A ladder of bounds on the lowest ¹Σ⁺, ³Σ⁺ and ³Π levels of BeLiHe⁷⁺ (line, R = 1.5 bohr)

Two electrons move in the continuum around fixed nuclei: Li, Be and He lie on a line in that order, with spacing R, where R = 1.5. In atomic units Ĥ = h₁ + h₂ + 1/r₁₂, with h = −∇²/2 − 3/r_Li − 4/r_Be − 2/r_He. Energies omit the nuclear repulsion, 8/1.5 + 12/1.5 + 6/3 ≈ 15.333. The point group is C∞v, of whose rotations about the z axis only multiples of 45° are used to sort the states. In each of the sectors ¹Σ⁺ (totally symmetric), ³Σ⁺ and ³Π (transforming like x), the levels are E₀ ≤ E₁ ≤ …, with each multiplet counted once. Enclose E₀.

Bounds are rounded outwards (lower ones and ρ down, upper ones up). Percentage gaps come from the printed numbers.

The simplest bound unites the centres. With the hydrogen-like g_A = −∇²/2 − 9/r_A, h = (1/3)g_Li + (4/9)g_Be + (2/9)g_He, so dropping the repulsion and filling each g's shells gives at least −81 for singlets (1s²) and −50.625 for triplets (1s 2s). The states of h below −2.02 are counted by the eigenvalues above 1 of its Birman–Schwinger kernel. Expanding that in 1950 Sturmians, with a bound on the rest, shows that eigenvalue number 27 is at most 0.977, so there are only 26: 10×σ + 5×π + 2×δ + φ. Gaussian orbitals |i⟩ approximate those, and 2×π + 4×σ more allow for correlation. Bounds on their residuals prove h ≥ Σ eᵢ|i⟩⟨i| − 2.02(1 − P), where P projects on all 34. These are the main ones used below, with their radius about the centre of charge, their mean inverse distance from each kind of centre (which shows where they sit) and their e:

orbital | √⟨r²⟩ | ⟨1/r_Li⟩ | ⟨1/r_Be⟩ | ⟨1/r_He⟩ | e
1σ | 0.464 | 0.68 | 3.99 | 0.66 | −11.351
2σ | 1.36 | 2.94 | 0.76 | 0.35 | −7.898
3σ | 1.54 | 0.43 | 0.91 | 1.86 | −5.852
1π | 1.17 | 0.67 | 1.12 | 0.56 | −4.967
4σ | 1.3 | 1.14 | 1.21 | 0.50 | −4.651
5σ | 1.6 | 0.52 | 0.95 | 1.11 | −4.005
2π | 1.7 | 0.79 | 0.70 | 0.53 | −3.743
3π | 2.2 | 0.49 | 0.68 | 0.60 | −2.986
4π | 2.3 | 0.52 | 0.52 | 0.47 | −2.571

¹Σ⁺ has 14·15/2 (σ⊗σ) + 7·8/2 (π⊗π) + 2·3/2 (δ⊗δ) + 1·2/2 (φ⊗φ) = 137 configurations. ³Σ⁺ has 14·13/2 (σ⊗σ) + 7·6/2 (π⊗π) + 2·1/2 (δ⊗δ) = 113 configurations. ³Π has 14·7 (σ⊗π) + 7·2 (π⊗δ) + 2·1 (δ⊗φ) = 114 configurations. Without repulsion a configuration has its bare energy, the sum of its e. A state with an electron outside P is only known to lie above −11.351 − 2.02 = −13.371, a ceiling on every bound from these orbitals. Bazley's projection restores part of the repulsion: by Cauchy–Schwarz, 1/r₁₂ is at least the operator that is (Q r₁₂ Q)⁻¹ on a set Q of configurations and 0 elsewhere, so that replacement lowers every level.

Alone in Q, a configuration is lifted by 1/⟨r₁₂⟩, which is less than its true ⟨1/r₁₂⟩, while the others stay at their bare energies. The lowest few are:

sector | configuration | bare | ⟨r₁₂⟩ | bare + 1/⟨r₁₂⟩ | ⟨1/r₁₂⟩
¹Σ⁺ | (1σ)² | −11.351 − 11.351 = −22.702 | 0.5511 | −20.89 | 2.49
¹Σ⁺ | 1σ 2σ | −11.351 − 7.898 = −19.249 | 1.494 | −18.58 | 0.771
¹Σ⁺ | 1σ 3σ | −11.351 − 5.852 = −17.203 | 1.380 | −16.48 | 0.913
¹Σ⁺ | 1σ 4σ | −11.351 − 4.651 = −16.002 | 1.254 | −15.20 | 1.17
³Σ⁺ | 1σ 2σ | −11.351 − 7.898 = −19.249 | 1.520 | −18.59 | 0.715
³Σ⁺ | 1σ 3σ | −11.351 − 5.852 = −17.203 | 1.419 | −16.50 | 0.808
³Σ⁺ | 1σ 4σ | −11.351 − 4.651 = −16.002 | 1.306 | −15.24 | 0.925
³Σ⁺ | 1σ 5σ | −11.351 − 4.005 = −15.356 | 1.514 | −14.70 | 0.813
³Π | 1σ 1π | −11.351 − 4.967 = −16.318 | 1.201 | −15.49 | 0.991
³Π | 1σ 2π | −11.351 − 3.743 = −15.094 | 1.691 | −14.50 | 0.681
³Π | 1σ 3π | −11.351 − 2.986 = −14.337 | 2.031 | −13.84 | 0.623
³Π | 1σ 4π | −11.351 − 2.571 = −13.922 | 2.235 | −13.47 | 0.511

With Q made of all configurations of the lowest orbitals (28 s in all), each sector's first two levels are bounded as follows:

orbitals | size of Q in ¹Σ⁺ | E₀ ≥ | E₁ ≥ | size of Q in ³Σ⁺ | E₀ ≥ | E₁ ≥ | size of Q in ³Π | E₀ ≥ | E₁ ≥
1 | 1 | −20.888 | −19.249 | 0 | −19.249 | −17.203 | 0 | −16.318 | −15.094
2 | 3 | −20.875 | −18.564 | 1 | −18.592 | −17.203 | 0 | −16.318 | −15.094
3 | 6 | −20.860 | −18.562 | 3 | −18.588 | −16.496 | 0 | −16.318 | −15.094
5 | 7 | −20.854 | −18.562 | 3 | −18.588 | −16.496 | 3 | −15.484 | −15.094
7 | 16 | −20.799 | −18.535 | 10 | −18.568 | −16.476 | 5 | −15.478 | −15.094
12 | 25 | −20.791 | −18.529 | 16 | −18.564 | −16.471 | 14 | −15.471 | −14.493
18 | 47 | −20.771 | −18.527 | 34 | −18.563 | −16.458 | 36 | −15.440 | −14.489
26 | 74 | −20.767 | −18.523 | 56 | −18.560 | −16.454 | 62 | −15.438 | −14.469
30 | 103 | −20.668 | −18.518 | 82 | −18.557 | −16.445 | 86 | −15.406 | −14.464
34 | 137 | −20.589 | −18.508 | 113 | −18.553 | −16.437 | 114 | −15.402 | −14.456

For a normalized ψ of K symmetrized correlated Gaussians, λ = ⟨Ĥ⟩ is an upper bound and r = (Ĥ − λ)ψ is the residual. If λ < ρ ≤ E₁, then (Ĥ − E₀)(Ĥ − ρ) ≥ 0, which gives Temple's E₀ ≥ λ − ‖r‖²/(ρ − λ). Even with half its kinetic energy, h is certified to stay above −23. So with T the electrons' kinetic energy and any s > 0, Ĥ + c ≥ (T + s)/2 for c = 46 + s/2. Dividing the product by Ĥ + c discounts the residual's short wavelengths, and gives the weighted bound E₀ ≥ λ − μ(ρ + c)/(ρ − λ) for a certified μ ≥ 2⟨r|(T + s)⁻¹|r⟩. Both norms are rounded up far enough to cover the rounding of λ.

¹Σ⁺ has ρ = −18.508, s = 10 and c = 51:

K | λ | ‖r‖² | μ | Temple's bound | weighted bound | seconds
4 | −20.238 | 83.3 | 0.214 | −68.4 | −24.258 | 0.2
8 | −20.327 | 42.1 | 0.0549 | −43.5 | −21.308 | 0.3
16 | −20.354 | 28.8 | 0.0201 | −36.0 | −20.708 | 0.7
32 | −20.3621 | 11.8 | 0.00259 | −26.73 | −20.4075 | 1.7
64 | −20.36314 | 5.00 | 0.000289 | −23.06 | −20.36821 | 3.9
128 | −20.363251 | 2.01 | 2.22×10⁻⁵ | −21.45 | −20.363640 | 11
256 | −20.3632586 | 0.988 | 2.46×10⁻⁶ | −20.896 | −20.3633017 | 39

In the last row ρ − λ = 1.8552586, so the weighted bound subtracts 2.46×10⁻⁶·32.492/1.8552586 ≤ 0.0000431.

³Σ⁺ has ρ = −16.437, s = 10 and c = 51:

K | λ | ‖r‖² | μ | Temple's bound | weighted bound | seconds
4 | −18.295 | 75.3 | 0.408 | −58.9 | −25.885 | 0.2
8 | −18.478 | 46.2 | 0.0856 | −41.2 | −19.928 | 0.3
16 | −18.518 | 22.9 | 0.0161 | −29.6 | −18.786 | 0.8
32 | −18.5259 | 12.9 | 0.00331 | −24.71 | −18.5807 | 1.6
64 | −18.52724 | 6.07 | 0.000382 | −21.44 | −18.53356 | 3.6
128 | −18.527386 | 1.81 | 2.91×10⁻⁵ | −19.394 | −18.527868 | 11
256 | −18.5273968 | 0.847 | 3.31×10⁻⁶ | −18.933 | −18.5274516 | 39

In the last row ρ − λ = 2.0903968, so the weighted bound subtracts 3.31×10⁻⁶·34.563/2.0903968 ≤ 0.0000548.

³Π has ρ = −14.456, s = 10 and c = 51 (its Gaussians also reach ³Φ, which Bazley's bound puts above −13.371):

K | λ | ‖r‖² | μ | Temple's bound | weighted bound | seconds
4 | −15.226 | 51.1 | 0.172 | −81.6 | −23.390 | 0.2
8 | −15.325 | 32.6 | 0.0646 | −52.9 | −18.042 | 0.5
16 | −15.360 | 17.9 | 0.0185 | −35.2 | −16.108 | 1.0
32 | −15.369 | 10.6 | 0.00379 | −27.0 | −15.521 | 2.4
64 | −15.3710 | 4.72 | 0.000740 | −20.53 | −15.4006 | 5.8
128 | −15.37127 | 1.66 | 0.000123 | −17.19 | −15.37619 | 18
256 | −15.37130 | 1.47 | 7.41×10⁻⁵ | −16.98 | −15.37426 | 41

In the last row ρ − λ = 0.91530, so the weighted bound subtracts 7.41×10⁻⁵·36.544/0.91530 ≤ 0.00296.

Here are the lower bounds together. In brackets is each one's gap to the best upper bound, relative to the ionization energy (the ion's ground energy, from a separate trial function, less this level's upper bound: −11.341 + 20.363 = 9.022 for ¹Σ⁺, −11.341 + 18.527 = 7.186 for ³Σ⁺, −11.341 + 15.371 = 4.030 for ³Π).

method | ¹Σ⁺ | ³Σ⁺ | ³Π
united centres | −81 (672%) | −50.625 (447%) | −50.625 (875%)
bare | −22.702 (26%) | −19.249 (10%) | −16.318 (23%)
Bazley, one configuration | −20.888 (5.8%) | −18.592 (0.90%) | −15.486 (2.8%)
Bazley, 34 orbitals | −20.589 (2.5%) | −18.553 (0.36%) | −15.402 (0.76%)
Temple | −20.896 (5.9%) | −18.933 (5.6%) | −16.98 (40%)
weighted | −20.3633017 (0.00048%) | −18.5274516 (0.00076%) | −15.37426 (0.073%)
E₀ ∈ | [−20.3633017, −20.3632586] | [−18.5274516, −18.5273968] | [−15.37426, −15.37130]

³Σ⁺ − ¹Σ⁺ is in [1.8358070, 1.8359049], and the first row whose bound on ³Σ⁺ proves that order is "bare". ³Π − ¹Σ⁺ is in [4.9889986, 4.9920017], and the first row whose bound on ³Π proves that order is "bare". Adding at least 15.333 for the centres puts ¹Σ⁺ above −5.031, at least 8.566 above separated ground-state Be²⁺ + Li³⁺ + He²⁺ (at most −(4 − 5/16)² ≤ −13.597, by a screened 1s² trial function). Adding at least 15.333 for the centres puts ³Σ⁺ above −3.195, at least 9.305 above separated ground-state Be³⁺ + Li²⁺ + He²⁺ (−8 − 9/2 = −12.5). The lowest triplet is ³Σ⁺, as the same methods give ³Π ≥ −15.37426, ³Δ ≥ −13.875 and at least −13.371 in every other sector. The last trial functions have these means, which are not bounds (Σ runs over the electrons, and equivalent centres are averaged):

state | kinetic energy | r₁₂ | 1/r₁₂ | Σ1/r_Li | Σ1/r_Be | Σ1/r_He
¹Σ⁺ | 13.460 | 0.641 | 2.145 | 1.399 | 7.282 | 1.322
³Σ⁺ | 12.620 | 1.55 | 0.695 | 3.645 | 4.719 | 1.015
³Π | 9.899 | 1.34 | 0.882 | 1.361 | 4.920 | 1.194